21 free fermions in a polyomino of 13 squares

A B C D · ·
· E F G · ·
H I J K L M

A to M are unit squares. Spinless fermions fill the lowest 21 levels λₙ of the continuum −∇² in their union, which has hard walls. Bound each level and the total energy. Which level is sin πx sin πy?

Bounds are rounded outwards (lower ones down, upper ones up). Gaps and percentages come from the printed bounds.

With area 13, the Li–Yau bound on the sum is 2π×21²/13 ≥ 213.1. Cutting the region into rectangles, and freeing each side that isn't entirely wall, lowers every level. A rectangle's levels are π² times the sum of (half-waves/length)² along x and y:

piece | size | hard on | levels/π²
A, H | 1×1 | left, bottom, top | (1/2)² + 1 = 5/4; too high: (3/2)² + 1 = 13/4
BCDEFGIJK | 3×3 | bottom, top | 0 + (1/3)² = 1/9; (1/3)² + (1/3)² = 2/9; 0 + (2/3)² = 4/9; (1/3)² + (2/3)² = 5/9; (2/3)² + (1/3)² = 5/9; (2/3)² + (2/3)² = 8/9; 0 + 1 = 1; (1/3)² + 1 = 10/9; 1 + (1/3)² = 10/9; (2/3)² + 1 = 13/9; 1 + (2/3)² = 13/9; 0 + (4/3)² = 16/9; (1/3)² + (4/3)² = 17/9; (4/3)² + (1/3)² = 17/9; 1 + 1 = 2; (2/3)² + (4/3)² = 20/9; (4/3)² + (2/3)² = 20/9; too high: 0 + (5/3)² = 25/9
LM | 2×1 | right, bottom, top | (1/4)² + 1 = 17/16; (3/4)² + 1 = 25/16; too high: (5/4)² + 1 = 41/16

Hard partitions raise every level:

piece | size | levels/π²
A, H | 1×1 | 1 + 1 = 2; too high: 1 + 2² = 5
BCDEFGIJK | 3×3 | (1/3)² + (1/3)² = 2/9; (1/3)² + (2/3)² = 5/9; (2/3)² + (1/3)² = 5/9; (2/3)² + (2/3)² = 8/9; (1/3)² + 1 = 10/9; 1 + (1/3)² = 10/9; (2/3)² + 1 = 13/9; 1 + (2/3)² = 13/9; (1/3)² + (4/3)² = 17/9; (4/3)² + (1/3)² = 17/9; 1 + 1 = 2; (2/3)² + (4/3)² = 20/9; (4/3)² + (2/3)² = 20/9; 1 + (4/3)² = 25/9; (4/3)² + 1 = 25/9; (1/3)² + (5/3)² = 26/9; (5/3)² + (1/3)² = 26/9; too high: (2/3)² + (5/3)² = 29/9
LM | 2×1 | (1/2)² + 1 = 5/4; 1 + 1 = 2; too high: (3/2)² + 1 = 13/4

Crouzeix–Raviart levels μₙ on triangles of diameter at most h give 1/λₙ ≤ 1/μₙ + (0.1893h)² (Liu). This proves λ₂₄ ≥ 30.7, which lets the Lehmann–Goerisch method turn 23 piecewise polynomial Ritz functions into lower bounds. Level by level, there are four lower bounds and two upper ones:

n | ≥ cut | ≥ enclosing 6×3 box | ≥ Liu | ≥ Lehmann | ≤ Ritz | ≤ partitioned
1 | 1.09 | 1.37 | 2.12 | 2.12882 | 2.12883 | 2.20
2 | 2.19 | 2.19 | 5.11 | 5.13403 | 5.13404 | 5.49
3 | 4.38 | 3.56 | 5.30 | 5.32437 | 5.32439 | 5.49
4 | 5.48 | 4.66 | 7.78 | 7.83274 | 7.83276 | 8.78
5 | 5.48 | 5.48 | 9.51 | 9.58470 | 9.58473 | 10.97
6 | 8.77 | 5.48 | 10.82 | 10.89499 | 10.89502 | 10.97
7 | 9.86 | 6.85 | 10.89 | 10.94881 | 10.94883 | 12.34
8 | 10.48 | 7.95 | 12.07 | 12.15232 | 12.15234 | 14.26
9 | 10.96 | 8.77 | 12.72 | 12.79732 | 12.79734 | 14.26
10 | 10.96 | 10.14 | 14.69 | 14.78173 | 14.78175 | 18.65
11 | 12.33 | 10.96 | 15.22 | 15.32180 | 15.32182 | 18.65
12 | 12.33 | 10.96 | 16.55 | 16.66661 | 16.66663 | 19.74
13 | 14.25 | 11.24 | 18.45 | 18.62003 | 18.62006 | 19.74
14 | 14.25 | 12.33 | 18.66 | 18.82348 | 18.82351 | 19.74
15 | 15.42 | 14.25 | 19.60 | 19.73920 | 19.73921 | 19.74
16 | 17.54 | 14.25 | 20.78 | 20.96717 | 20.96724 | 21.94
17 | 18.64 | 14.53 | 21.52 | 21.72682 | 21.72694 | 21.94
18 | 18.64 | 16.72 | 24.05 | 24.27469 | 24.27497 | 27.42
19 | 19.73 | 17.82 | 25.30 | 25.57870 | 25.57912 | 27.42
20 | 21.93 | 17.82 | 26.55 | 26.85338 | 26.85410 | 28.52
21 | 21.93 | 18.64 | 27.96 | 28.34768 | 28.34831 | 28.52

Below, bracketing sums the cut and partitioned columns, and the finer Liu row and the last row sum theirs. The other rows are separate runs. Rows with a polynomial degree use Lehmann–Goerisch and Ritz, on meshes that are plain or graded towards the re-entrant corners. Liu's totals are compared with the last upper bound.

method | size | total ≥ | total ≤ | gap/upper | time
bracketing | 4 and 4 pieces | 256 | 357 | 28% | –
Liu, h = 0.35 | 584 edges | 291.4 | – | 11% | 70 ms
Liu, h = 0.088 | 9824 edges | 325.6 | – | 0.88% | 1.6 s
degree 2 | 169 functions | no bound, as Ritz value 23 is 31.32 | 341.1 | – | 10 ms
degree 3 | 409 functions | 323.9 | 329.3 | 1.6% | 50 ms
degree 3, graded | 715 functions | 326.1 | 329.0 | 0.88% | 70 ms
degree 5, graded | 2941 functions | 328.4993 | 328.5020 | 0.00082% | 0.2 s

The function sin πx sin πy vanishes on every grid line, so 2π² = 19.739… is an exact level. Only the enclosure of λ₁₅ contains it, so it is that level, and simple. It has 13 nodal domains, where Courant's theorem allows 15.